Cutting tetracene into fragments: lower bounds in the extended Hubbard model

The molecule is C₁₈H₁₂, with the SMILES c1ccc2cc3cc4ccccc4cc3cc2c1. Its 18 carbons, numbered in that order, have one π orbital each, and the 21 bonds are 1–2–…–18, 1–18, 4–17, 6–15 and 8–13. The Hamiltonian is H = −t Σ hᵢⱼ + U Σ nᵢ↑nᵢ↓ + V Σ (nᵢ − 1)(nⱼ − 1), where hᵢⱼ = Σσ (c†ᵢσ cⱼσ + h.c.) hops along a bond. Here t = 1, U = 3 and V = 1 on the bonds, so energies are in units of t.

We bound E₀, the lowest energy of this finite lattice model with 18 π electrons, using interacting pieces of at most six atoms.

Bounds are rounded outwards (lower ones down, upper ones up). Gaps and percentages come from the printed numbers.

From above, the best determinant found, which breaks spin symmetry with |n↑ − n↓| up to 0.45, gives −15.356 and a matrix-product state of bond dimension 200 gives E₀ ≤ −16.782, with a hopping energy of −23.5. For a lower bound, put xᵢ = nᵢ − 1 and qᵢ = xᵢ²/2. Since Σxᵢ = 0, the on-site terms equal 3Σqᵢ. If H is cut into pieces, E₀ is at least the sum of their lowest eigenvalues, each taken over all electron numbers N and spins S (Anderson's bound).

Start with the stars (an atom and its neighbours). Each term is shared equally among those of the 18 pieces that contain it. Like pieces share a row.

piece | how many | N, S | energy ≥
−(1/2)(h₁₂ + h₂₃) + q₁ + q₂ + q₃ + (1/2)(x₁x₂ + x₂x₃) | 4 | 3, 1/2 | −1.101
−(1/2)(h₁,₁₈ + h₁₇,₁₈) + q₁ + q₁₈ + (3/4)q₁₇ + (1/2)(x₁x₁₈ + x₁₇x₁₈) | 4 | 3, 1/2 | −1.136
−(1/2)(h₃₄ + h₄₅ + h₄,₁₇) + q₃ + q₅ + (3/4)(q₄ + q₁₇) + (1/2)(x₃x₄ + x₄x₅ + x₄x₁₇) | 6 | 4, 1 | −1.461
−(1/2)(h₄₅ + h₅₆) + (3/4)(q₄ + q₆) + q₅ + (1/2)(x₄x₅ + x₅x₆) | 4 | 3, 1/2 | −1.169

So E₀ ≥ −4×1.101 − 4×1.136 − 6×1.461 − 4×1.169 = −22.390. The pieces' ground states disagree: ⟨h₃₄⟩ is 1.09 in {3, 4, 5, 17} but 1.44 in {2, 3, 4} (the symmetry-averaged trial state has 0.96), and ⟨q₅⟩ is 0.100 in {3, 4, 5, 17} but 0.224 in {4, 5, 6} (the trial state has 0.175). Moving a little of a term to the piece where it contributes the higher energy raises the sum.

The next table tunes the shares, then adds a free-electron piece that spans the whole graph (its minimum is −Σ|one-electron levels|), and then lets overlapping pieces trade terms Sᵢ·Sⱼ, xᵢxⱼ and longer hops that cancel in the sum.

pieces | how many | atoms in each | equal | tuned | free piece | trades | gap/hopping energy | seconds
bonds | 21 | 2 | −39.15 | −39.11 | −24.11 | −24.11 | 31% | 1.1
stars | 18 | 3–4 | −22.39 | −19.70 | −19.57 | −19.48 | 11% | 1.5
connected triples | 30 | 3 | −24.91 | −22.79 | −20.70 | −20.57 | 16% | 2.1
hexagons | 4 | 6 | −20.85 | −20.82 | −19.58 | −19.33 | 11% | 4.4
connected sets of four | 48 | 4 | −25.10 | −19.56 | −19.43 | −18.63 | 7.9% | 12
bonds with all their neighbours | 21 | 4–6 | −22.36 | −19.19 | −19.10 | −17.93 | 4.9% | 24

For the bonds with all their neighbours, the three steps remove 57%, 2% and 21% of the equal shares' gap. The connected sets of four end above the hexagons, although the latter have up to six atoms.

Here is a whole certificate on the bonds with all their neighbours, with the shares from the column “free piece” rounded. Three pieces are left with no terms. Copies are images under the symmetries of H. A piece's slack is its mean in the symmetry-averaged trial state less its bound.

piece | copies | N, S | energy ≥ | slack
−0.32h₁₂ − 0.5h₂₃ − 0.07h₃₄ + 0.37q₁ + 1.69q₂ + 1.28q₃ − 0.07q₄ + 0.34x₁x₂ + 0.5x₂x₃ + 0.24x₃x₄ | 4 | 3, 1/2 or 5, 1/2 | −0.815 | 0.100
−0.2h₁₂ − 0.14(h₁,₁₈ + h₂₃) + 0.74(q₁ + q₂) + 0.12(q₃ + q₁₈) + 0.32x₁x₂ + 0.13(x₁x₁₈ + x₂x₃) | 2 | 4, 0 | −0.450 | 0.051
−0.18h₁,₁₈ − 0.23h₄,₁₇ − 0.35h₁₆,₁₇ − 0.49h₁₇,₁₈ + 0.2q₁ + 0.02q₄ + 0.5q₁₆ + 1.84q₁₇ + 1.51q₁₈ + 0.37x₁x₁₈ + 0.32x₄x₁₇ + 0.45x₁₆x₁₇ + 0.53x₁₇x₁₈ | 4 | 5, 1/2 | −1.004 | 0.150
−0.22h₃₄ − 0.34h₄₅ − 0.18h₄,₁₇ − 0.02h₅₆ + 0.09q₃ + 1.13q₄ + 0.99q₅ + 0.03q₆ + 0.04q₁₇ + 0.23x₃x₄ + 0.26x₄x₅ + 0.18x₄x₁₇ + 0.25x₅x₆ | 4 | 5, 1/2 | −0.601 | 0.094
−0.06h₄₅ − 0.41h₅₆ − 0.3h₆₇ − 0.2h₆,₁₅ + 0.04q₄ + 1.25q₅ + 1.44q₆ + 0.26q₇ + 0.03q₁₅ + 0.29x₄x₅ + 0.41x₅x₆ + 0.34x₆x₇ + 0.25x₆x₁₅ | 4 | 5, 1/2 | −0.778 | 0.127
−0.16(h₁₂ + h₁₀,₁₁) − 0.18(h₁,₁₈ + h₂₃ + h₄,₁₇ + h₈,₁₃ + h₉,₁₀ + h₁₁,₁₂) − 0.22(h₃₄ + h₈₉ + h₁₂,₁₃ + h₁₇,₁₈) − 0.25(h₄₅ + h₇₈ + h₁₃,₁₄ + h₁₆,₁₇) − 0.27(h₅₆ + h₆₇ + h₁₄,₁₅ + h₁₅,₁₆) − 0.2h₆,₁₅ | 1 | free | −5.413 | 0.335

So E₀ ≥ −4×0.815 − 2×0.450 − 4×1.004 − 4×0.601 − 4×0.778 − 5.413 = −19.105. The slacks of all copies add up to 2.321, which is this certificate's gap up to rounding, and 26% of that lies in the piece on {1, 4, 16, 17, 18} and its images. The best entry in the table of all the cuts gives −17.93 ≤ E₀ ≤ −16.782.